Confining the equilibrium size of ³T₂ in two electrons on four charges 2/3 (regular tetrahedron)

Two electrons move in the continuum around fixed point charges: X(1), X(2), X(3) and X(4) form a regular tetrahedron of edge R. In atomic units Ĥ = h₁ + h₂ + 1/r₁₂ + C/R, with h = −∇²/2 − (2/3)/r_X(1) − (2/3)/r_X(2) − (2/3)/r_X(3) − (2/3)/r_X(4). Here C/R is the centres' exact repulsion, so C is 6·(4/9)/1 ≈ 2.667. The point group is Td, with X(1) at (0.35, 0.35, 0.35)R, X(2) at (−0.35, −0.35, 0.35)R, X(3) at (0.35, −0.35, −0.35)R and X(4) at (−0.35, 0.35, −0.35)R. E(R) is the lowest level in ³T₂ (transforming like z). Where is its minimum, with the shape held fixed?

Bounds are rounded outwards (lower ones down, upper ones up), C is rounded down in the bound for small R, and each chord's constant term comes from its rounded slope. Gaps and percentages come from the printed numbers, and the gaps are rounded up.

At each size, h is replaced by certified lower bounds on its levels, and 1/r₁₂ by the smaller (Q r₁₂ Q)⁻¹ on a set Q of orbital pairs. That is Bazley's lower bound on E, and it also gives a ρ below the next level. A normalized ψ of K correlated Gaussians gives the upper bound λ, with residual r = (Ĥ − λ)ψ. For a shift c that makes Ĥ + c positive, (Ĥ − E)(Ĥ − ρ)/(Ĥ + c) ≥ 0. This weighted form of Temple's inequality puts E within the gap μ(ρ + c)/(ρ − λ) of λ, for a certified μ ≥ ⟨r|(Ĥ + c)⁻¹|r⟩, rounded up far enough to cover the rounding of λ. An uncertified scan with a small basis locates the well and guides the choice of sizes. At R = 3.65, where ρ = −0.351 and c = 1.76:

K | λ | weighted gap
8 | −0.5698 | 0.00205·1.409/0.2188 ≤ 0.0133
16 | −0.57056 | 0.000493·1.409/0.21956 ≤ 0.00317
32 | −0.570733 | 6.17×10⁻⁵·1.409/0.219733 ≤ 0.000396
64 | −0.5707539 | 1.01×10⁻⁵·1.409/0.2197539 ≤ 0.0000648
128 | −0.5707570 | 2.06×10⁻⁶·1.409/0.2197570 ≤ 0.0000133

The well's lowest upper bound is U = −0.5707570, at R = 3.65. Other sizes, each with its own c, can do with fewer Gaussians where they lie well above that:

R | Bazley | ρ | K | λ | weighted gap | best lower bound L | seconds
1.2 | −0.0481 | 0.200 | 8 | −0.0415 | 0.00482·3.478/0.2415 ≤ 0.0695 | −0.0481 | 9.9
2.5 | −0.5353 | −0.300 | 8 | −0.5308 | 0.00346·1.784/0.2308 ≤ 0.0268 | −0.5353 | 11
3.27 | −0.5703 | −0.340 | 64 | −0.5681263 | 1.21×10⁻⁵·1.495/0.2281263 ≤ 0.0000793 | −0.5682056 | 22
3.53 | −0.5726 | −0.348 | 128 | −0.57054656 | 1.56×10⁻⁶·1.427/0.22254656 ≤ 0.00001001 | −0.57055657 | 53
3.605 | −0.5727 | −0.350 | 128 | −0.5707349 | 1.66×10⁻⁶·1.421/0.2207349 ≤ 0.0000107 | −0.5707456 | 69
3.65 | −0.5727 | −0.351 | 128 | −0.5707570 | 2.06×10⁻⁶·1.409/0.2197570 ≤ 0.0000133 | −0.5707703 | 72
3.685 | −0.5726 | −0.352 | 128 | −0.5707307 | 1.58×10⁻⁶·1.395/0.2187307 ≤ 0.0000101 | −0.5707408 | 54
3.77 | −0.5723 | −0.353 | 128 | −0.57051904 | 1.18×10⁻⁶·1.39/0.21751904 ≤ 0.00000755 | −0.57052659 | 64
4.08 | −0.5699 | −0.358 | 64 | −0.5682935 | 1.02×10⁻⁵·1.359/0.2102935 ≤ 0.0000660 | −0.5683595 | 24
5.2 | −0.5530 | −0.365 | 16 | −0.55055 | 0.000360·1.293/0.18555 ≤ 0.00251 | −0.5530 | 9.7
9 | −0.4949 | −0.357 | 8 | −0.49351 | 0.000776·1.437/0.13651 ≤ 0.00817 | −0.4949 | 6.6
19 | −0.4631 | −0.323 | 8 | −0.46206 | 0.000320·1.627/0.13906 ≤ 0.00375 | −0.4631 | 8.3

Scaling lengths by R turns R²Ĥ into a kinetic energy plus R times a fixed potential, so R²E is concave and lies above its chords. Between sizes a and b, R²(E − U) is therefore at least its own chord less |U|(R − a)(b − R). Give each size with L > U the reach w = R√((L − U)/|U|), rounded down. By Cauchy–Schwarz, E stays above U between two sizes whose reaches add up to more than the step between them:

R | L − U | w | w + next w, against the step
1.2 | 0.5226570 | 1.14 | 1.763 > 1.3
2.5 | 0.0354570 | 0.623 | 0.841 > 0.77
3.27 | 0.0025514 | 0.218 | 0.2841 > 0.26
3.53 | 0.00020043 | 0.0661 | 0.0822 > 0.075
3.605 | 0.0000114 | 0.0161 | —
3.65 | −0.0000133 | no reach | —
3.685 | 0.0000162 | 0.0196 | 0.0953 > 0.085
3.77 | 0.00023041 | 0.0757 | 0.3397 > 0.31
4.08 | 0.0023975 | 0.264 | 1.181 > 1.12
5.2 | 0.0177570 | 0.917 | 4.197 > 3.8
9 | 0.0758570 | 3.28 | 11.53 > 10
19 | 0.1076570 | 8.25 | —

For small R, uniting the centres and dropping the electrons' repulsion (1s 2s, charge 8/3) gives E ≥ −40/9 + 2.6666/R, which is at least −0.01 up to R = 0.6. Its reach there is 0.594, and 1.734 > 0.6 joins it to R = 1.2. Over R ≤ 19, then, E is lowest between R = 3.605 and 3.685 (±1.1%), which proves a local minimum. The chords there, rounded down to R²E ≥ 7.5363754 − 4.1480720R and 7.6352280 − 4.1751549R, keep E above −0.570782 and −0.570773, so that minimum is in [−0.570782, −0.5707570]. Reaching R = 19 from there costs at least 0.1076570. The minimum is between 0.1263125 and 0.126338 below separated centres with one 1s electron on a charge 2/3 and one 1s electron on another charge 2/3 (−2/9 − 2/9 = −4/9), a depth known to ±0.010%. Other ways of breaking up, or of changing shape, may lie lower. Bazley's bounds alone first exceed U at R = 3.27 and 4.08, going outwards.